Four spinless fermions in a box with a barrier, in one dimension

Four spinless fermions (ħ = m = 1) move in the continuum between hard walls at x = ±5, in the potential v(x) = 0.5χ[0.25, 0.75], where χ is 1 on its interval and 0 elsewhere. They have the Rydberg-dressed repulsion w(r) = 2/[1 + r⁶]. E is the lowest level, and E′ the second level.

Bounds, including those on one-particle levels, are rounded outwards (lower ones down, upper ones up). Gaps come from the printed numbers.

The lowest one-particle levels are:
orbital | free wavenumber | energy to first order in v | certified at least
1 | (1/10)π | 0.049 + 0.049 | 0.088
2 | (1/5)π | 0.197 + 0.005 | 0.202
3 | (3/10)π | 0.444 + 0.039 | 0.482
4 | (2/5)π | 0.790 + 0.018 | 0.808
5 | (1/2)π | 1.234 + 0.025 | 1.258
6 | (3/5)π | 1.777 + 0.032 | 1.809
Dropping w gives E ≥ 0.088 + 0.202 + 0.482 + 0.808 = 1.580.

A preliminary trial state gives E ≤ 2.11. Bazley's inequality w ≥ P[P(w + c)⁻¹P]⁻¹P − c holds for any projection P and shift c > 0. If P keeps the orbital products with energy under the cutoff 2.11 + 6c, all others stay at or above 2.11, and a finite matrix gives the bound. Projected singly, the pairs in the orbitals (1,2,3,4), even or odd under exchange, would trade means for harmonic means:
pair | number | ⟨w⟩ | 1/⟨1/(w + 0.02)⟩ − 0.02
(1,2) odd | 1 | 0.424 − 0.391 ≈ 0.033 | 0.003
(1,3) odd | 1 | 0.441 − 0.345 ≈ 0.096 | 0.008
(1,4) odd | 1 | 0.401 − 0.270 ≈ 0.131 | 0.011
(2,3) odd | 1 | 0.377 − 0.271 ≈ 0.106 | 0.007
(2,4) odd | 1 | 0.437 − 0.282 ≈ 0.155 | 0.010
(3,4) odd | 1 | 0.400 − 0.257 ≈ 0.143 | 0.007
First order is about 1.580 + 0.033 + 0.096 + 0.131 + 0.106 + 0.155 + 0.143 ≈ 2.244. The cutoff 2.23 keeps two states and gives 1.651. The best trial state's main configurations in the first eight orbitals have these uncertified weights.
orbitals | energy | in that matrix's lowest state | in the best trial state
(1,2,3,4) | 0.088 + 0.202 + 0.482 + 0.808 = 1.580 | 1.0000 | 0.9316
(1,2,4,5) | 0.088 + 0.202 + 0.808 + 1.258 = 2.356 | left out | 0.0323
(1,3,4,6) | 0.088 + 0.482 + 0.808 + 1.809 = 3.187 | left out | 0.0087
(1,4,5,6) | 0.088 + 0.808 + 1.258 + 1.809 = 3.963 | left out | 0.0037
(2,3,4,5) | 0.202 + 0.482 + 0.808 + 1.258 = 2.750 | left out | 0.0036
(1,2,5,6) | 0.088 + 0.202 + 1.258 + 1.809 = 3.357 | left out | 0.0025
(1,2,3,6) | 0.088 + 0.202 + 0.482 + 1.809 = 2.581 | left out | 0.0022
all others | – | under 0.0005 | 0.0154

Rayleigh–Ritz gives upper bounds, and gaps are relative to w's effect, 0.517.
c | cutoff | states | lower | upper | gap | time
0.02 | 2.23 | 2 | 1.65 | 2.25 | 116% | 30 ms
0.1 | 2.71 | 5 | 1.74 | 2.21 | 91% | 30 ms
0.3 | 3.91 | 15 | 1.89 | 2.17 | 54% | 30 ms
0.7 | 6.31 | 65 | 2.031 | 2.115 | 16% | 40 ms
1.5 | 11.11 | 287 | 2.0898 | 2.0979 | 1.6% | 80 ms
3 | 20.11 | 1183 | 2.0953 | 2.0971 | 0.35% | 0.68 s
So 2.0953 ≤ E ≤ 2.0971. The trial state has ⟨Σw⟩ ≈ 0.404 and largest natural occupations 0.996, 0.996, 0.990, 0.987.

The same method encloses the other states.
state | bound without w | main orbitals and weight | lower | upper | minus E
second level | 2.030 | (1,2,3,5), 91% | 2.6804 | 2.6827 | [0.5833, 0.5874]
third level | 2.356 | (1,2,4,5), 86% | 3.0823 | 3.0849 | [0.9852, 0.9896]

Other repulsions give:
w | E | E′ − E
0.2/[1 + r⁶] | [1.64553, 1.64563] | [0.46622, 0.46643]
0.5/[1 + r⁶] | [1.73534, 1.73575] | [0.48814, 0.48908]
1/[1 + r⁶] | [1.8697, 1.8710] | [0.5220, 0.5250]
3/[1 + r⁶] | [2.2755, 2.2800] | [0.6322, 0.6426]